A sum of squares for the transverse-field Ising model on a graph of eight sites and ten bonds

Each site has a spin ½ with Pauli matrices X, Y, Z, and a string is a product of these. Enclose the lowest eigenvalue E₀ of
  (a) H = −2Z₁Z₂ − 2Z₂Z₃ − 2Z₂Z₄ − 2Z₂Z₅ − 2Z₃Z₄ − 2Z₃Z₅ − 2Z₃Z₆ − 2Z₄Z₅ − 2Z₄Z₇ − 2Z₅Z₈ − X₁ − X₂ − X₃ − X₄ − X₅ − X₆ − X₇ − X₈
  (b) H = −Z₁Z₂ − 2Z₂Z₃ − 2Z₂Z₄ − 2Z₂Z₅ − 2Z₃Z₄ − 2Z₃Z₅ − Z₃Z₆ − 2Z₄Z₅ − Z₄Z₇ − Z₅Z₈ − 4X₁ − 4X₂ − 4X₃ − 4X₄ − 4X₅ − 4X₆ − 4X₇ − 4X₈

Bounds are rounded outwards (lower ones down, upper ones up). Unless stated otherwise, percentages come from the rounded numbers as printed.

(a) Giving each term its own lowest eigenvalue, E₀ ≥ −28. The aim is to write the energy as a constant plus squares A†A, whose means cannot be negative. H is unchanged by the site permutations (1 6 7 8)(2 3 4 5) and (1 6)(2 3). Average the ground state over the group that these generate, and write ≃ between operators that then have equal means. Then H ≃ −8Z₁Z₂ − 12Z₂Z₃ − 4X₁ − 4X₂. In A†A, two strings with real coefficients leave a cross term only if they commute, and a relative factor i reverses that. Take
  A₁ = 2 − 2Z₅Z₈ + iZ₅Y₈
    A₁†A₁ = 9 − 8Z₅Z₈ − 4X₈ ≃ 9 − 8Z₁Z₂ − 4X₁
  A₂ = 5Z₂Z₃ − 5Z₃Z₅ − X₅ − 2iY₂Z₃ + iY₂Z₄
    A₂†A₂ = 56 − 50Z₂Z₅ − 10Z₂Z₃X₅ − 20X₂ + 10X₂Z₃Z₄ − 4Z₃Z₄ ≃ 56 − 54Z₂Z₃ − 20X₂
Let W = 5A₁†A₁ + A₂†A₂, and compare it with the energy term by term:
operator | coefficient in W | in 5H
Z₁Z₂ | 5·(−8) = −40 | −40
Z₂Z₃ | −54 | −60
X₁ | 5·(−4) = −20 | −20
X₂ | −20 | −20
1 | 5·9 + 56 = 101 | 0
So 5H ≃ W − 101 − 6Z₂Z₃. As ⟨W⟩ ≥ 0 and no string's mean exceeds 1 in size, E₀ ≥ (−101 − 6)/5 = −107/5 = −21.4.

For an upper bound, take these blocks side by side (unnormalized, with Z = 1 on ↑):
  |↑↓⟩ + 4|↓↓⟩ on sites 1 and 2, with ⟨X₁⟩ = 8/17, ⟨X₂⟩ = 0, ⟨Z₂⟩ = −1, ⟨Z₁Z₂⟩ = 15/17
  |↓↓↑⟩ + 4|↓↓↓⟩ on sites 3, 5 and 6, with ⟨X₃⟩ = ⟨X₅⟩ = 0, ⟨Z₃⟩ = ⟨Z₅⟩ = −1, ⟨X₆⟩ = 8/17, ⟨Z₃Z₅⟩ = 1, ⟨Z₃Z₆⟩ = 15/17
  |↓↑⟩ + 4|↓↓⟩ on sites 4 and 7, with ⟨X₄⟩ = 0, ⟨Z₄⟩ = −1, ⟨X₇⟩ = 8/17, ⟨Z₄Z₇⟩ = 15/17
  |↑⟩ + 4|↓⟩ on site 8, with ⟨X₈⟩ = 8/17, ⟨Z₈⟩ = −15/17
A term's mean is the product of its parts' means in the blocks. This gives ⟨H⟩ = −2·(15/17) − 2·(−1)·(−1) − 2·(−1)·(−1) − 2·(−1)·(−1) − 2·(−1)·(−1) − 2 − 2·(15/17) − 2·(−1)·(−1) − 2·(15/17) − 2·(−1)·(−15/17) − 8/17 − 8/17 − 8/17 − 8/17 = −356/17 ≤ −20.9411.

Hence −21.4 ≤ E₀ ≤ −20.9411, a gap of 2.2% of the trial energy's depth below the spectrum's mean (at 0). Numerically (uncertified) E₀ ≈ −21.2058, so the upper bound has 58% of the slack. Of the unrounded lower bound's slack in the ground state, in shares rounded to add up, the squares in turn hold 56%, 33%, and the leftover terms 11%.

(b) Term by term, E₀ ≥ −48. Average as before. Then H ≃ −4Z₁Z₂ − 12Z₂Z₃ − 16X₁ − 16X₂. Take
  A₁ = 4 − Z₁Z₂ − 4X₁
    A₁² = 33 − 8Z₁Z₂ − 32X₁
  A₂ = 3 − 4X₄ − iZ₂Y₄ − iZ₃Y₄ − iY₄Z₅
    A₂†A₂ = 28 − 24X₄ − 8Z₂Z₄ − 8Z₃Z₄ − 8Z₄Z₅ + 2Z₂Z₃ + 2Z₂Z₅ + 2Z₃Z₅ ≃ 28 − 24X₂ − 18Z₂Z₃
Let W = 3A₁² + 4A₂†A₂:
operator | in W | in 6H
Z₁Z₂ | 3·(−8) = −24 | −24
Z₂Z₃ | 4·(−18) = −72 | −72
X₁ | 3·(−32) = −96 | −96
X₂ | 4·(−24) = −96 | −96
1 | 3·33 + 4·28 = 211 | 0
So 6H ≃ W − 211. As ⟨W⟩ ≥ 0, E₀ ≥ −211/6 ≥ −35.1667.

For an upper bound, take these blocks side by side:
  |↑⟩ + |↓⟩ on site 1, with ⟨X₁⟩ = 1, ⟨Z₁⟩ = 0
  |↑↑↑⟩ + |↑↑↓⟩ + |↑↓↑⟩ + 2|↑↓↓⟩ + |↓↑↑⟩ + 2|↓↑↓⟩ + 2|↓↓↑⟩ + 6|↓↓↓⟩ on sites 2, 3 and 4, with ⟨X₂⟩ = ⟨X₃⟩ = ⟨X₄⟩ = 17/26, ⟨Z₂⟩ = ⟨Z₃⟩ = ⟨Z₄⟩ = −19/26, ⟨Z₂Z₃⟩ = ⟨Z₂Z₄⟩ = ⟨Z₃Z₄⟩ = 8/13
  2|↑↑⟩ + 2|↑↓⟩ + 5|↓↑⟩ + 6|↓↓⟩ on sites 5 and 8, with ⟨X₅⟩ = 44/69, ⟨Z₅⟩ = −53/69, ⟨X₈⟩ = 68/69, ⟨Z₅Z₈⟩ = 11/69
  |↑⟩ + |↓⟩ on site 6, with ⟨X₆⟩ = 1, ⟨Z₆⟩ = 0
  |↑⟩ + |↓⟩ on site 7, with ⟨X₇⟩ = 1, ⟨Z₇⟩ = 0
This gives ⟨H⟩ = −2·(8/13) − 2·(8/13) − 2·(−19/26)·(−53/69) − 2·(8/13) − 2·(−19/26)·(−53/69) − 2·(−19/26)·(−53/69) − 11/69 − 4 − 4·(17/26) − 4·(17/26) − 4·(17/26) − 4·(44/69) − 4 − 4 − 4·(68/69) ≤ −33.5585.

Hence −35.1667 ≤ E₀ ≤ −33.5585, a gap of 4.8% of the trial energy's depth below the spectrum's mean (at 0). Numerically E₀ ≈ −34.7675, so the upper bound has 75% of the slack. The squares hold 23%, 77%.